Blume–Emery–Griffiths model on the square-octagon lattice, with J₁, J₂, J₃, J₄, K₁ and D

The infinite square-octagon lattice consists of the integer points (x, y) with exactly one coordinate divisible by 3, with metric R² = x² + y². Each site has a spin S = 0 or ±1, and H = Σ J SᵢSⱼ + Σ K Sᵢ²Sⱼ² + Σ D Sᵢ², counting each pair once, with couplings labelled by symmetry class.

class | R² | example | pairs per site
1 | 1 | (1,0) to (2,0) | 1/2
2 | 2 | (1,0) to (0,1) | 1
3 | 4 | (−1,0) to (1,0) | 1/2
4 | 5 | (2,0) to (0,1) | 2

Bound the ground-state energy per site, E₀, for (J₁, J₂, J₃, J₄, K₁, D) = (12, 5, 3, 4, −2, 4), (10, 8, −3, 5, 11, 7), (−5, 2, 1, −1, −3, 1) and (4, 2, 1, −1, 1, 1).

With spatial averages Q = ⟨S²⟩, C = ⟨SᵢSⱼ⟩ and X = ⟨Sᵢ²Sⱼ²⟩, the energy per site is E = (1/2)J₁C₁ + J₂C₂ + (1/2)J₃C₃ + 2J₄C₄ + (1/2)K₁X₁ + DQ. An inequality that holds in every state of a small cluster can be averaged over all the cluster's symmetry images. That makes it a linear constraint on these moments in any configuration, periodic or not. Below, a, b, c, … are the values on a cluster's sites, in order, and brackets give the classes of their pairs. Each step adds a constraint that the last optimum violates, and minimizes E again. The steps were picked from a wider search, with the final certificate known.

For (12, 5, 3, 4, −2, 4), E = 4Q + 6C₁ + 5C₂ + (3/2)C₃ + 8C₄ − X₁. Term by term, E ≥ −43/2 at the moments (Q, C₁, C₂, C₃, C₄, X₁) = (0, −1, −1, −1, −1, 1).
On the pair a (2,0), b (0,1) [in class 4], a² + ab ≥ 0 in all 3² states, so L₁ = Q + C₄ ≥ 0. It was −1 at the last optimum; now linear programming gives E ≥ −35/2 at (1, −1, −1, −1, −1, 1).
On the triangle a (1,0), b (2,0), c (0,1) [ab in class 1; ac in 2; bc in 4], a² + b² + ab + ac + bc − a²b² ≥ 0 in all 3³ states, so L₂ = 2Q + C₁ + C₂ + C₄ − X₁ ≥ 0. It was −2; now E ≥ −23/2 at (1, −1, 0, −1, −1, 0).
On (1,0), (2,0) [in class 1], −a² − b² + a²b² ≥ −1 in all 3² states, so L₃ = 1 − 2Q + X₁ ≥ 0. It was −1; now E ≥ −15/2 at (1, −1, 1, −1, −1, 1).
On (−1,0), (1,0), (0,2) [ab in 3; ac, bc in 4], ab + ac + bc ≥ −1 in all 3³ states, so L₄ = 1 + C₃ + 2C₄ ≥ 0. It was −2; now E ≥ −11/2 at (1/2, −1, 0, −1, 0, 0).
On the sites of L₃, ab + a²b² ≥ 0 in all 3² states, so L₅ = C₁ + X₁ ≥ 0. It was −1; now E ≥ −9/2 at (1/2, 0, −1, −1, 0, 0).
The certificate is E + 9/2 = 5L₂ + 3L₃ + (3/2)L₄ + L₅, in which no term is negative. From above, a search of periodic cells suggests S = −1 where x + y ≡ 2 mod 3; otherwise S = +1 (4-site cell). Per cell SᵢSⱼ sums to −2 over 2, 0 over 4, −2 over 2 and 0 over 8 pairs, and the moments are (1, −1, 0, −1, 0, 1), so E₀ = −9/2.
Relative to the ordering energy (a uniformly random configuration’s energy minus this one’s), 20/9 + 9/2 = 121/18, the gap went 253%, 193%, 104%, 45%, 15%, 0, and dropping one constraint reopens it to 149% (L₂), 45% (L₃), 45% (L₄) or 15% (L₅).

For (10, 8, −3, 5, 11, 7), E = 7Q + 5C₁ + 8C₂ − (3/2)C₃ + 10C₄ + (11/2)X₁. With L₁ to L₅, E ≥ −17/2 at (1/2, 1/2, −1, 1, −1/2, 0).
On (−1,0), (1,0) [in class 3], the integer N = b−a has ⟨N⟩ = 0 and ⟨N²⟩ = 2Q − 2C₃, so N(N−1) ≥ 0 gives L₆ = Q − C₃ ≥ 0. It was −1/2; now E ≥ −31/4 at (1/2, 1/2, −1, 1/2, −1/2, 0).
On the sites of L₂, 2c² + ab + 2ac + 2bc + a²b² ≥ 0 in all 3³ states, so L₇ = 2Q + C₁ + 2C₂ + 2C₄ + X₁ ≥ 0. It was −3/2; now E ≥ −17/6 at (2/3, −1/3, 0, 2/3, −2/3, 1/3).
On the sites of L₂, b² + c² + ab + ac + 2bc ≥ 0 in all 3³ states, so L₈ = 2Q + C₁ + C₂ + 2C₄ ≥ 0. It was −1/3; now E ≥ −9/4 at (1/2, 0, 0, 1/2, −1/2, 0).
The certificate is E + 9/4 = (9/4)L₃ + (3/2)L₆ + 3L₇ + 2L₈ + (1/4)X₁. Take S = −1 where 3x + y ≡ 0 mod 6; S = +1 for 1, 5; otherwise S = 0 (8-site cell). Per cell SᵢSⱼ sums to 0 over 4, 0 over 8, 2 over 4 and −8 over 16 pairs, which matches the optimum, so E₀ = −9/4.
Relative to the ordering energy, 64/9 + 9/4 = 337/36, the gap went 67%, 59%, 6.2%, 0, and dropping one constraint reopens it to 24% (L₃), 8.0% (L₆), 32% (L₇) or 6.2% (L₈). For general couplings the multipliers are (4J₄ − J₃ − 2D)/4 on L₃, (J₁ − 2J₄)/2 on L₅, −J₃/2 on L₆, J₂ − J₄ on L₇, 2J₄ − J₂ on L₈ and (J₃ + 4J₄ + 2K₁ + 2D − 2J₁ − 4J₂)/4 on X₁. Varying J₄ alone, the proof holds for 19/4 ≤ J₄ ≤ 5.

For (−5, 2, 1, −1, −3, 1), E = Q − (5/2)C₁ + 2C₂ + (1/2)C₃ − 2C₄ − (3/2)X₁. With L₁ to L₈, E ≥ −17/2 at (0, 1, −1, −1, 1, 1).
On the sites of L₃, (a−b)(a−b−1) ≥ 0 gives L₉ = Q − C₁ ≥ 0. It was −1; now E ≥ −15/2 at (1, 1, −1, −1, 1, 1).
On the sites of L₂, (a−2b+c)(a−2b+c−1) ≥ 0 gives L₁₀ = 3Q − 2C₁ + C₂ − 2C₄ ≥ 0. It was −2; now E ≥ −11/2 at (1, 1, −1, −1, 0, 1).
On the sites of L₂, (2a−3b+c)(2a−3b+c−1) ≥ 0 gives L₁₁ = 7Q − 6C₁ + 2C₂ − 3C₄ ≥ 0. It was −1; now E ≥ −16/3 at (1, 2/3, −1, −1, 1/3, 1).
On the sites of L₂, a² + b² − ab + ac − bc − a²b² ≥ 0 in all 3³ states, so L₁₂ = 2Q − C₁ + C₂ − C₄ − X₁ ≥ 0. It was −1; now E ≥ −7/2 at (1, 1, 0, −1, 0, 1).
The certificate is E + 7/2 = (1/2)L₃ + 2L₁₂ + 2(1 − Q) + (1/2)(1 − C₁) + (1/2)(1 + C₃). Take S = −1 where x + y ≡ 1, 2 mod 6; otherwise S = +1 (8-site cell). Per cell SᵢSⱼ sums to 4 over 4, 0 over 8, −4 over 4 and 0 over 16 pairs, which matches the optimum, so E₀ = −7/2.
Relative to the ordering energy, 7/2, the gap went 143%, 114%, 57%, 52%, 0, and dropping one constraint reopens it to 9.5% (L₃) or 52% (L₁₂). For general couplings the multipliers are (2J₂ + K₁)/2 on L₃, (J₂ + 2J₄)/2 on L₄, J₂ on L₁₂, −K₁ − D on (1 − Q), (−J₁ − 2J₂)/2 on (1 − C₁) and (J₃ − J₂ − 2J₄)/2 on (1 + C₃). Varying J₂ alone, the proof holds for 2 ≤ J₂ ≤ 5/2.

For (4, 2, 1, −1, 1, 1), E = Q + 2C₁ + 2C₂ + (1/2)C₃ − 2C₄ + (1/2)X₁. With L₁ to L₁₂, E ≥ −5 at (1, −1, −1, −1, 1, 1).
On the sites of L₄, (a+b−2c)(a+b−2c−1) ≥ 0 gives L₁₃ = 3Q + C₃ − 4C₄ ≥ 0. It was −2; now E ≥ −4 at (1, −1, −1, 1, 1, 1).
The certificate is E + 4 = (1/4)L₃ + (1/4)L₅ + (1/2)L₁₃ + (7/4)(1 + C₁) + 2(1 + C₂). Take S = −1 where 3x + y ≡ 0, 1, 5 mod 6; otherwise S = +1 (8-site cell). Per cell SᵢSⱼ sums to −4 over 4, −8 over 8, 4 over 4 and 16 over 16 pairs, which matches the optimum, so E₀ = −4.
Relative to the ordering energy, 8/9 + 4 = 44/9, the gap went 20%, 0, and dropping one constraint reopens it to 20% (L₁₃). Dropping just L₃ or L₅ costs nothing. The simpler choice of S = −1 where x + y ≡ 2 mod 3; otherwise S = +1 (4-site cell) has moments (1, −1, 0, −1, 0, 1), so the certificate's nonzero terms are L₁₃ = 2 and 1 + C₂ = 1, and it lies (1/2)·2 + 2·1 = 3 above the lower bound.

The searches whose results were kept took 0.3 s.